The anatomy of a DQG certificate for ScCH₂⁺, (4e, 8o)

The model geometry is planar Cs, with these bond lengths in Å: Sc–C 1.84; C–H1 1.14; C–H2 1.11. Angles: H1–C–H2 112°, H1–C–Sc 87°. H is the Coulomb Hamiltonian of 4 electrons in the 8 natural orbitals of a ¹A′ CASSCF/def2-SVP solution, with 12 inner orbitals (10 a′, 2 a″) kept full. This finite model is defined by its integrals in double precision, and its lower bounds say nothing about the continuum.

Orbitals (Cs labels; main atomic weights; outer means beyond the valence shells):
1 (a′): σ(Sc–C); C 2p 48%, Sc 3d 27%
2 (a″): π(Sc–C); C 2p 54%, Sc 3d 45%
3 (a″): π*(Sc–C); Sc 3d 53%, C 2p 45%
4 (a′): σ*(Sc–C); Sc 3d 58%, C 2p 19%
5 (a′): partly outer
6 (a″): outer C p
7 (a′): partly outer
8 (a′): outer

The determinant Φ with occupations |22000000⟩ lies at −798.3245 hartree. E is H's lowest singlet eigenvalue, in millihartree (mEh) from there, and −E will be called the correlation energy. Which spin and symmetry blocks of the D, Q and G conditions carry the lower bound, and which squares hold its slack?

Energy bounds are rounded outwards (lower ones down, upper ones up). The gaps and percentages that follow come from the printed numbers, except the channels' shares in Φ and Ψ, which are rounded to add up to 100%.

⟨H⟩ is linear in the one- and two-electron density matrices (the moments), so its minimum under conditions that every state obeys is a lower bound, here certified in interval arithmetic. The minimizing moments are called the optimum. With annihilators a, occupations n = a†a and their total N, ⟨B†B⟩ ≥ 0 for any linear combination B of monomials aa (D), a†a† (Q) or a†a (G). For aaa (T1) or a†aa (T2), the three-electron terms cancel in ⟨B†B + BB†⟩ ≥ 0. T2′ is ⟨B†B + CC†⟩ ≥ 0, where C is of type a†aa and B adds single annihilators to it. The moments are spin-invariant, and obey the sum rules ⟨X(N − 4)⟩ = ⟨XS_z⟩ = 0 for X = 1 or a†a. So the 4 electrons form 3 singlet and 3 triplet pairs, and the 12 holes 21 and 45. The singlet operators are P(p,q) = (a_p↑a_q↓ + a_q↑a_p↓)/√2, P(p,p) = a_p↑a_p↓ and C(p,q) = (a†_p↑a_q↑ + a†_p↓a_q↓)/√2, and the triplets are represented by R(p,q) = a_p↑a_q↑ and M(p,q) = a†_p↑a_q↓. Each condition thus splits into a singlet and a triplet channel, which are matrices with a row for each operator.

Full CI (176 ¹A′ functions) gives a state Ψ with the leading weights |22000000⟩ 0.902, |20200000⟩ 0.045, |11110000⟩ 0.029, |02020000⟩ 0.0083, |10210000⟩ 0.0022, |11001100⟩ 0.0019 and occupations 1.933, 1.865, 0.129, 0.054, 0.008, 0.006, 0.004, 0.002. Ψ proves E ≤ −101.280 and is numerically exact, so a lower bound's gap to that is its own slack. DQG gives E ≥ −106.21 in 0.2 s, a gap of 4.93 mEh, or 4.9% of the correlation energy.

The multipliers found write H − L = Σ w B†B, with L the bound and w ≥ 0 in mEh, up to the sum rules and the spin average. So in Φ the squares add up to −L = 106.21 mEh. These are the largest, with the leading terms of each normalized B (all such details are uncertified).
block | terms of B that annihilate Φ | its other terms | w | ⟨B†B⟩ in Φ | product
G singlet A′ | 0.53 C(1,4) − 0.45 C(1,5) + 0.37 C(2,6) + … | 0.16 C(3,2) + 0.12 C(4,1) − 0.05 C(1,1) + 0.04 C(2,2) − 0.04 C(5,1) + … | 1211 | 0.043 | 52.1
G singlet A′ | 0.58 C(1,5) − 0.49 C(2,6) + 0.40 C(4,8) + … | 0.13 C(3,2) + 0.06 C(4,1) + 0.05 C(5,1) − 0.04 C(6,2) − 0.03 C(2,2) + … | 768 | 0.027 | 20.7
D singlet A′ | 0.60 P(7,7) + 0.52 P(7,8) + 0.31 P(8,8) + … | 0.06 P(1,1) + 0.02 P(2,2) | 1035 | 0.0039 | 4.04
D singlet A′ | 0.55 P(7,8) − 0.44 P(8,8) − 0.43 P(6,6) + … | −0.06 P(2,2) − 0.03 P(1,1) | 657 | 0.0051 | 3.35
That is 76% of the sum.

In Ψ they add up to the gap, and the bound would be exact if every B annihilated Ψ. These are the largest there.
block | terms of B that annihilate Φ | its other terms | w | ⟨B†B⟩ in Ψ | product
G singlet A′ | 0.53 C(1,4) − 0.45 C(1,5) + 0.37 C(2,6) + … | 0.16 C(3,2) + 0.12 C(4,1) − 0.05 C(1,1) + 0.04 C(2,2) − 0.04 C(5,1) + … | 1211 | 0.00090 | 1.09
G singlet A′ | 0.58 C(1,5) − 0.49 C(2,6) + 0.40 C(4,8) + … | 0.13 C(3,2) + 0.06 C(4,1) + 0.05 C(5,1) − 0.04 C(6,2) − 0.03 C(2,2) + … | 768 | 0.00086 | 0.660
G singlet A″ | 0.66 C(1,6) − 0.50 C(2,8) + 0.40 C(2,7) + … | 0.03 C(6,1) + 0.03 C(7,2) + 0.02 C(5,2) + 0.02 C(3,1) − 0.02 C(8,2) + … | 791 | 0.00033 | 0.261
D triplet A′ | 0.83 R(1,5) − 0.33 R(1,4) + 0.29 R(1,7) + … | none above 0.01 | 963 | 0.00019 | 0.183
That is 45% of the sum.

Each channel's share of those two sums, over all its squares before rounding, and the bound without it:
channel | rows | in Φ | in Ψ | E ≥ without it | factor on the gap
D singlet | 36 | 17% | 17% | −116.21 | ×3.03
D triplet | 28 | 1% | 14% | −112.10 | ×2.19
Q singlet | 36 | 2% | 3% | −106.85 | ×1.13
Q triplet | 28 | < 1% | < 1% | −106.21 | ×1.00
G singlet | 64 | 72% | 56% | −319 | ×44.2
G triplet | 64 | 8% | 10% | −108.02 | ×1.37

Without the G singlet, the optimum violates G, for example on orbitals 1 [σ(Sc–C)], 2 [π(Sc–C)], 3 [π*(Sc–C)] and 4 [σ*(Sc–C)]. Take B₁ = a†₃↓a₂↓, B₂ = a†₄↑a₁↑ and B₃ = a†₂↑a₃↑.
rounded mean of | Ψ | optimum
B₁†B₁ = n₂↓(1−n₃↓) = n₂↓ − n₂↓n₃↓ | 0.931 | 0.834
B₂†B₂ = n₁↑(1−n₄↑) = n₁↑ − n₁↑n₄↑ | 0.965 | 0.815
B₃†B₃ = (1−n₂↑)n₃↑ = n₃↑ − n₂↑n₃↑ | 0.063 | 0.159
B₁†B₂ = a†₂↓a₃↓a†₄↑a₁↑ = −a†₂↓a†₄↑a₃↓a₁↑ | 0.021 | 0.012
B₁†B₃ = a†₂↓a₃↓a†₂↑a₃↑ = a†₂↑a†₂↓a₃↓a₃↑ | −0.203 | −0.359
B₂†B₃ = a†₁↑a₄↑a†₂↑a₃↑ = −a†₁↑a†₂↑a₄↑a₃↑ | −0.065 | −0.348
For B = B₁ + B₂ + 2B₃, the last column gives ⟨B†B⟩ = 0.834 + 0.815 + 4×0.159 + 2×0.012 − 4×0.359 − 4×0.348 = −0.519, against 1.118 in Ψ.

Without the D singlet, the optimum violates D, for example on orbitals 2 [π(Sc–C)], 3 [π*(Sc–C)] and 6 [outer C p]. Take B₁ = a₂↓a₂↑, B₂ = a₃↓a₃↑ and B₃ = a₆↓a₆↑.
rounded mean of | Ψ | optimum
B₁†B₁ = n₂↑n₂↓ | 0.915 | 0.905
B₂†B₂ = n₃↑n₃↓ | 0.048 | 0.049
B₃†B₃ = n₆↑n₆↓ | 0.001 | −0.001
B₁†B₂ = a†₂↑a†₂↓a₃↓a₃↑ | −0.203 | −0.223
B₁†B₃ = a†₂↑a†₂↓a₆↓a₆↑ | −0.022 | −0.049
B₂†B₃ = a†₃↑a†₃↓a₆↓a₆↑ | 0.005 | −0.013
The last column's −0.001 for B₃ is already impossible, and the cross terms make it worse. For B = B₁ + 3B₂ + 3B₃, ⟨B†B⟩ = 0.905 + 9×0.049 − 9×0.001 − 6×0.223 − 6×0.049 − 18×0.013 = −0.529, against 0.096 in Ψ.

Without the D triplet, the optimum violates D, for example on orbitals 1 [σ(Sc–C)], 2 [π(Sc–C)], 3 [π*(Sc–C)] and 4 [σ*(Sc–C)]. Take B₁ = a₂↑a₁↑ and B₂ = a₄↑a₃↑.
rounded mean of | Ψ | optimum
B₁†B₁ = n₁↑n₂↑ | 0.908 | 0.899
B₂†B₂ = n₃↑n₄↑ | 0.007 | 0.002
B₁†B₂ = a†₁↑a†₂↑a₄↑a₃↑ | 0.065 | 0.074
In the last column the cross term's size exceeds the Cauchy–Schwarz limit √(0.899×0.002) = 0.042. For B = B₁ − 9B₂, ⟨B†B⟩ = 0.899 + 81×0.002 − 18×0.074 = −0.271, against 0.305 in Ψ.

Without the G triplet, the optimum violates G, for example on orbitals 1 [σ(Sc–C)], 2 [π(Sc–C)], 3 [π*(Sc–C)] and 7 [partly outer]. Take B₁ = a†₂↑a₂↓, B₂ = a†₃↑a₃↓ and B₃ = a†₁↑a₇↓.
rounded mean of | Ψ | optimum
B₁†B₁ = (1−n₂↑)n₂↓ = n₂↓ − n₂↑n₂↓ | 0.0170 | 0.0132
B₂†B₂ = (1−n₃↑)n₃↓ = n₃↓ − n₃↑n₃↓ | 0.0160 | 0.0124
B₃†B₃ = (1−n₁↑)n₇↓ = n₇↓ − n₁↑n₇↓ | 0.0016 | 0.0022
B₁†B₂ = a†₂↓a₂↑a†₃↑a₃↓ = a†₂↓a†₃↑a₃↓a₂↑ | −0.0136 | −0.0130
B₁†B₃ = a†₂↓a₂↑a†₁↑a₇↓ = −a†₁↑a†₂↓a₇↓a₂↑ | −0.0002 | −0.0018
B₂†B₃ = a†₃↓a₃↑a†₁↑a₇↓ = −a†₁↑a†₃↓a₇↓a₃↑ | 0.0002 | −0.0002
For B = B₁ + B₂ + B₃, the last column gives ⟨B†B⟩ = 0.0132 + 0.0124 + 0.0022 − 2×0.0130 − 2×0.0018 − 2×0.0002 = −0.0022, against 0.0074 in Ψ.

Dropping a single symmetry block of G gives these lower bounds, and factors on the gap.
symmetry | rows | singlet | triplet
A′ | 34 | −319 (×44.2) | −107.62 (×1.29)
A″ | 30 | −112.08 (×2.19) | −106.61 (×1.08)

Adding three-index channels to DQG, one at a time:
added | rows | E ≥ | gap closed | seconds
T1 doublet | 168 | −105.73 | 9.7% | 0.5
T1 quartet | 56 | −106.21 | 0% | 0.3
T2′ doublet | 520 | −101.546 | 95% | 4.4
T2′ quartet | 224 | −104.15 | 42% | 1.1
all four | 968 | −101.546 | 95% | 5.5